Entropy of the four-colouring problem on the bilayer honeycomb lattice

The infinite bilayer honeycomb lattice has sites A, B, C and D in each cell (x,y). The bonds are A–B, A–C, A–C(−1,0), A–C(0,−1), B–D, B–D(−1,0), B–D(0,−1), C–D and their translates, where a bare letter means cell 0. Each site has one of the colours a, b, c, d, and δᵢⱼ is 1 for equal colours and 0 otherwise. The Boltzmann weight has a factor (1 − δᵢⱼ) for each bond. Z sums these weights on a box of N sites with free boundaries. Bound p = lim (ln Z)/N, the entropy per site.

Bounds are rounded outwards (lower ones down, upper ones up). Gaps and percentages come from the printed numbers.

Give the states a, b, c, d independent probabilities (0, 1/2, 0, 1/2) on A and D; (1/2, 0, 1/2, 0) on B and C, which breaks no exclusion. No state has an entropy above p, so p ≥ 0.6931.

Order the sites by y, then x, then letter, and write the weight as a product of one factor W per site, which depends on that site and on a few earlier ones, its shield. Summing over the last site turns its W into a number R(shield), and so on backwards, so each site multiplies Z by between min R and max R. Moving a positive factor from some sites in one W to their translates in another leaves p unchanged, and can make R more even. Each site is numbered 0, and its shield 1, 2, … is the first k of its list, but always includes those before the semicolon, with which it interacts.
A: C(−1,0), C(0,−1); D(−1,0), D(0,−1), C(1,−1), D(1,−1), C(2,−1), D(2,−1)
B: A, D(−1,0), D(0,−1); D(1,−1), C(1,−1), D(2,−1), C(−1,0), C(2,−1)
C: A; B, C(1,−1), D(1,−1), C(−1,0), C(2,−1), D(−1,0), D(2,−1)
D: C, B; D(1,−1), C(1,−1), D(−1,0), D(2,−1), C(−1,0), C(2,−1)
Shield states are listed up to permuting the colours. States that break an exclusion within the shield cannot occur, and are left out.

With nothing moved, only the sites that interact with site 0 matter.
A: W = (1 − δ₀₁)(1 − δ₀₂), so R(aa) = 3, R(ab) = 2.
B: W = (1 − δ₀₁)(1 − δ₀₂)(1 − δ₀₃), so R(aaa) = 3, R(aab) = R(aba) = R(abb) = 2, R(abc) = 1.
C: W = (1 − δ₀₁), and R = 3 always.
D: W = (1 − δ₀₁)(1 − δ₀₂), so R(aa) = 3, R(ab) = 2.
Hence 2 × 1 × 3 × 2 ≤ e^(4p) ≤ 3 × 3 × 3 × 3, and 0.621 ≤ p ≤ 1.099.

At k = 2, move factors from 1,2 of D to 0,2 of C.
A: W = (1 − δ₀₁)(1 − δ₀₂), so R(aa) = 3, R(ab) = 2.
B: W = (1 − δ₀₁)(1 − δ₀₂)(1 − δ₀₃), so R(aaa) = 3, R(aab) = R(aba) = R(abb) = 2, R(abc) = 1.
C: With the exclusion already obeyed on 1–2, W = (1 − δ₀₁) · (3/2)^δ₀₂, and R = 3/2 + 2 = 7/2 always.
D: W = (1 − δ₀₁)(1 − δ₀₂) · (2/3)^δ₁₂, and R = 3×2/3 = 2 always.
Hence 2 × 1 × 7/2 × 2 ≤ e^(4p) ≤ 3 × 3 × 7/2 × 2, and 0.659 ≤ p ≤ 1.036.

At k = 3, move factors from 1,2 of A to 0,3 of C; 1,2 of B to 0,3 of A and 1,2 of D to 0,2 of C.
A: With the exclusion already obeyed on 1–3, W = (1 − δ₀₁)(1 − δ₀₂) · (2/3)^(−δ₀₃ + δ₁₂), so R(aab) = 1 + 2×2/3 = 7/3, R(abb) = 2, R(abc) = 3/2 + 1 = 5/2.
B: W = (1 − δ₀₁)(1 − δ₀₂)(1 − δ₀₃) · (2/3)^δ₁₂, so R(aaa) = R(aba) = R(abb) = 3×2/3 = 2, R(aab) = 2×2/3 = 4/3, R(abc) = 1.
C: With the exclusion already obeyed on 1–2, W = (1 − δ₀₁) · (3/2)^(δ₀₂ + δ₀₃), so R(aba) = 3/2 + 2 = 7/2, R(abb) = 9/4 + 2 = 17/4, R(abc) = 2×3/2 + 1 = 4.
D: W = (1 − δ₀₁)(1 − δ₀₂) · (2/3)^δ₁₂, and R = 3×2/3 = 2 always.
Hence 2 × 1 × 7/2 × 2 ≤ e^(4p) ≤ 5/2 × 2 × 17/4 × 2, and 0.659 ≤ p ≤ 0.938.

Next, arbitrary moved factors are optimized for each side separately, the lower one by a local search. The upper bound is then the Markov entropy decomposition, which replaces the entropy per site by that of a site given its shield. Gaps are relative to Δ ≈ 0.843, the midpoint of the best bounds.
k | shield states | p ≥ | p ≤ | gap/Δ | time
1 | 10 | 0.711 | 1.099 | 46% | 0.2 s
2 | 10 | 0.731 | 1.036 | 36% | 0.2 s
3 | 16 | 0.756 | 0.926 | 20% | 0.2 s
4 | 39 | 0.798 | 0.889 | 11% | 0.3 s
5 | 107 | 0.809 | 0.877 | 8.1% | 0.6 s
6 | 384 | 0.816 | 0.859 | 5.1% | 2 s
7 | 1,046 | 0.821 | 0.854 | 3.9% | 20 s
8 | 3,110 | 0.836 | 0.849 | 1.5% | 21 s

The Bethe approximation, 0.8109, lies 3.0% of Δ below the best lower bound. At k = 6, the upper bound is 1.099 with nothing moved, no better with one-site factors, 0.881 with pairs, 0.867 with triples and 0.859 with four-site factors, as with all factors.